The order of the levels of a one-electron model of Tl¹⁴⁺

In the continuum in three dimensions, H = −½∇² + V(r) in atomic units, with V(r) = −(15 + 66/(1 + 4.9(e^(1.4r) − 1)))/r. The parameters are round model values. A level's label starts with its number of radial nodes plus ℓ + 1. In what order do the bound levels come, as 67 spin-½ particles fill them, and how short a proof does each step have?

Bounds are rounded outwards (lower ones down, upper ones up), and each staircase's heights away from the curve that it bounds, sometimes with an extra margin. Gaps between levels come from the printed numbers.

At a fixed energy ε, w = √r times the radial function obeys w″ = Qw in the variable ln r, with Q = (ℓ + ½)² + 2r²(V − ε). By Sturm's theorem its zeros count the sector's levels below ε, and raising Q can only remove zeros. So a staircase above Q can prove that one level is below ε, and a staircase below Q that the next is above. The table lists consecutive levels from a validated integration, leaving out the deepest, with the running number of states. It then gives the gap to the next level, between the middles of their intervals and relative to the lower one's binding energy, a separating ε, and the fewest steps found for the two staircases, with at most 60 each and round radii.

level | E between | states | gap | ε | steps
3d | −116.7 and −116.6 | 28 | 59% | −82 | 7 + 10
4s | −47.70 and −47.69 | 30 | 7.7% | – | none found
4p | −44.05 and −44.04 | 36 | 16% | −39 | 39 + 58
4d | −37.22 and −37.21 | 46 | 24% | −31 | 17 + 12
4f | −28.26 and −28.25 | 60 | 32% | −26 | 19 + 21
5s | −19.34 and −19.33 | 62 | 8.2% | – | none found
5p | −17.75 and −17.74 | 68 | 16% | −16 | 49 + 46
5d | −14.86 and −14.85 | 78 | 24% | −13 | 26 + 13
5f | −11.30 and −11.29 | 92 | 16% | −10.7 | 40 + 51
6s | −9.464 and −9.463 | 94 | – | – | –
In this model the 67 particles leave one place free in 5p.

Two of these pairs of staircases are written out below. On a step of height ±k², let a be k times its length in ln r. Then y = w′/w becomes k(y + k tanh a)/(k + y tanh a) for +k², and k(y − k tan a)/(k + y tan a) for −k². A finite first step starts w at y = k, and the last step adds a zero if it's entered with y < −k. A wall is an infinitely high step, which starts w at zero or ends the count. Each row gives the radius where a step ends, its height (proved in interval arithmetic), a, the new y and the zeros so far. The proof itself uses unrounded a and y.

For 3d < −82, Q = 6.25 − 30r + 164r² − 1320r/(49e^(1.4r) − 39), and a staircase above Q must give at least one zero:
r | height | a | y | zeros
0.047 | 6.26 | – | 2.502 | 0
0.077 | 0.55 | 0.3661 | 1.265 | 0
0.11 | −1.61 | 0.4526 | 0.4367 | 0
0.215 | −3.04 | 1.168 | −2.304 | 0
0.285 | −0.03 | 0.04882 | −6.608 | 0
0.47 | 17.23 | 2.076 | 4.765 | 1
∞ | wall | – | – | 1

For 4s > −82, Q = 0.25 − 30r + 164r² − 1320r/(49e^(1.4r) − 39), and a staircase below Q must give at most three zeros:
r | height | a | y | zeros
0.00093 | 0.1 | – | 0.3162 | 0
0.0027 | −0.18 | 0.4522 | 0.08086 | 0
0.0049 | −0.52 | 0.4298 | −0.2375 | 0
0.0079 | −0.97 | 0.4704 | −0.8414 | 0
0.013 | −1.69 | 0.6475 | −3.574 | 0
0.036 | −4.41 | 2.139 | −0.07766 | 1
0.054 | −6.04 | 0.9965 | −4.075 | 1
0.31 | −9.83 | 5.479 | −0.3494 | 3
0.42 | −4.47 | 0.6421 | −2.202 | 3
∞ | 5.31 | – | k ≈ 2.304 | 3

For 4d < −31, Q = 6.25 − 30r + 62r² − 1320r/(49e^(1.4r) − 39), and a staircase above Q must give at least two zeros:
r | height | a | y | zeros
0.03 | 6.26 | – | 2.502 | 0
0.046 | 2.14 | 0.6253 | 1.700 | 0
0.059 | 0.43 | 0.1632 | 1.273 | 0
0.072 | −0.78 | 0.1759 | 0.8882 | 0
0.085 | −1.84 | 0.2252 | 0.5022 | 0
0.099 | −2.78 | 0.2542 | 0.06395 | 0
0.115 | −3.67 | 0.2870 | −0.4966 | 0
0.135 | −4.55 | 0.3420 | −1.369 | 0
0.22 | −5.49 | 1.144 | 22.81 | 1
0.36 | −7.79 | 1.375 | 0.2083 | 1
0.42 | −6.67 | 0.3981 | −0.8491 | 1
0.48 | −4.99 | 0.2983 | −1.739 | 1
0.54 | −2.77 | 0.1960 | −2.612 | 1
0.62 | 0.96 | 0.1354 | −3.866 | 1
0.75 | 8.83 | 0.5656 | −7.027 | 1
1.1 | 40.62 | 2.441 | 8.721 | 2
∞ | wall | – | – | 2

For 4f > −31, Q = 12.25 − 30r + 62r² − 1320r/(49e^(1.4r) − 39), and a staircase below Q must give no zeros:
r | height | a | y | zeros
0.086 | 3.15 | – | 1.775 | 0
0.115 | 1.44 | 0.3487 | 1.455 | 0
0.14 | 0.29 | 0.1059 | 1.177 | 0
0.165 | −0.6 | 0.1273 | 0.9022 | 0
0.19 | −1.28 | 0.1596 | 0.6381 | 0
0.22 | −1.85 | 0.1994 | 0.3318 | 0
0.38 | −2.33 | 0.8343 | −1.090 | 0
0.44 | −1.5 | 0.1796 | −1.565 | 0
0.51 | −0.18 | 0.06264 | −2.071 | 0
0.61 | 2.05 | 0.2564 | −2.688 | 0
0.81 | 6.43 | 0.7191 | −3.245 | 0
∞ | 19.19 | – | k ≈ 4.381 | 0